The C5–O1 π bond order in isoxazole from density matrices under an energy cap

Isoxazole, C₃H₃NO, is the planar ring O–N–CH–CH–CH, numbered 1 to 5 in that order. The ring atoms lie on a circle in the yz plane, with z pointing from its centre to O1 and numbers increasing from +z towards +y, and outside bonds are radial. It has O1–N2 = 1.38, N2–C3 = 1.31, C3–C4 = 1.43, C4–C5 = 1.37, C5–O1 = 1.33 and C–H = 1.09 Å. Ĥ is the Coulomb Hamiltonian of 6 π electrons (30 more are frozen) in 5 orbitals: π₁² π₂² π₃² of Hartree–Fock (RHF) in cc-pVDZ, and the 2 virtual π combinations closest to the STO-3G space. Its rounded integrals define a finite-basis problem, not the continuum one. Energies are in mEh, with totals counted from E(RHF) = −244.600 Eh. The Fock levels are π₁ −661 (57% on O1), π₂ −429 (40% on C3), π₃ −363 (37% on C4), π₄ 211 (32% on C5) and π₅ 331 (38% on C4). Percentages are uncertified weights of orbitals on atoms and, below, of vectors in excitations i → a of the RHF determinant (only the largest are listed).

ψ is the lowest of 50 ¹A′ states (in Cs), and A is the C5–O1 π bond order, ½(u†v + v†u) summed over spin, for their atomic p_x orbitals u and v. Operators are projected on these states. Atomic orbitals are the valence STO-3G functions, projected on the active orbitals and Löwdin-orthogonalized. Enclose ⟨A⟩ in ψ by semidefinite programs over the 190 elements of the one- and two-electron density matrices, given the electron number N, the spin S and an upper bound U on the energy. Bounds are rounded outwards. Widths are taken from the printed bounds; other table entries, intermediate steps and diagnostics use unrounded values.

The one-electron matrix of A has the rounded eigenvalues −0.5, 0 (×3), 0.5. Filling the unrounded ones from either end with 3 pairs gives A₋ = −1 ≤ A ≤ A₊ = 1. Shell by shell, RHF gives 2×0.2880 (π₁) + 2×0.0313 (π₂) − 2×0.0835 (π₃) ≈ 0.472. Every state has ⟨O†O⟩ ≥ 0 for O ~ aa (D), a†a† (Q) and a†a (G), and ⟨O†O + OO†⟩ ≥ 0 for aaa (T1) and a†aa (T2). For O ~ a†a that keep its spin and spatial symmetry, the eigenstate ψ also obeys 10 Brillouin equations ⟨[Ĥ, O]⟩ = 0 (B) and, being the lowest, stability, ⟨[O†, [Ĥ, O]]⟩ ≥ 0 (St). So ⟨A⟩ lies between the extremes of A over all density matrices that pass these tests and have ⟨Ĥ⟩ ≤ U; no gap is needed. With U = −52.92, from full CI, verified dual solutions give these intervals, whose widths are in units of 0.0304, the distance from RHF's 0.4716 to the uncertified true 0.4412:
conditions | largest block | seconds | energy ≥ | ⟨A⟩ | width
D and occupations ≤ 2 | 15 | 0.052 | −1283 | [A₋, A₊] | 66
DQ | 15 | 0.070 | −98 | [0.17, 0.69] | 17
DQG | 25 | 0.12 | −56.3 | [0.37, 0.52] | 4.9
DQG + B | 25 | 0.13 | −56.3 | [0.418, 0.468] | 1.6
DQG + T1 + T2 | 125 | 1.3 | −52.937 | [0.436, 0.447] | 0.36
DQG + T1 + T2 + B | 125 | 1.2 | −52.937 | [0.4394, 0.4430] | 0.12

B removes 67% of the DQG width. It cannot raise the energy bound, since the relaxed set is closed under orbital rotations. T1 and T2 take the distance from that bound to U from 3.38 to 0.017, for which a square-root law predicts a width of 0.15×√(0.017/3.38) ≈ 0.011; it is 0.011. Keeping occupations between 0 and 2, DQG + B gives [0.415, 0.477] without D, [0.38, 0.51] without Q and [0.30, 0.55] without G.

On states of this N and S, with the squares O†O sorted by O's spin, the DQG certificates read, with rounded multipliers, A − 0.37 ⪰ 0.0111(U − Ĥ) + squares, whose mean in ψ includes 33% from singlet G, 26% from singlet Q and 19% from triplet G; and 0.52 − A ⪰ 0.0102(U − Ĥ) + squares, whose mean in ψ includes 31% from singlet G, 28% from singlet Q and 17% from triplet Q. DQG's extreme one-electron density matrices (uncertified) differ most in:
element | of A | at the minimum | in ψ | at the maximum
π₃–π₄ | 0.145 | −0.095 | −0.040 | 0.033
π₂–π₄ | 0.137 | −0.043 | 0.005 | 0.057
π₁–π₅ | 0.155 | −0.040 | 0.004 | 0.051
π₂–π₅ | 0.114 | −0.064 | −0.017 | 0.027
The minimum has |⟨[Ĥ, O]⟩| = 58 for the rotation of π₁ into π₅, and a violated doublet T2 condition, led by a†(π₃) a(π₂) a(π₄). The maximum has |⟨[Ĥ, O]⟩| = 55 for the rotation of π₃ into π₄, and a violated doublet T2 condition, led by a†(π₃) a(π₂) a(π₄).

Looser caps give these intervals, beside the extremes over genuine states under the same cap:
cap U | all ¹A′ states (uncertified) | DQG | DQG + B | DQG + B + St
none | – | [A₋, A₊] | [−0.69, 0.91] | [−0.11, 0.76]
0 (RHF) | [0.13, 0.71] | [0.12, 0.72] | [0.30, 0.55] | [0.30, 0.55]
−51.2 (CISD) | [0.39, 0.49] | [0.35, 0.53] | [0.411, 0.474] | [0.411, 0.474]
−52.92 (full CI) | [0.4371, 0.4452] | [0.37, 0.52] | [0.418, 0.468] | [0.418, 0.468]

Under the RHF and CISD caps, DQG + B gives a narrower interval than perfect knowledge of which density matrices belong to states would. With no cap, B and St leave 44% of DQG's interval, and B alone 80%. The RHF value, 0.47159, is first excluded by DQG + B, and DQG + T1 + T2 + B proves that correlation in this space lowers ⟨A⟩ by 0.0285 to 0.0322.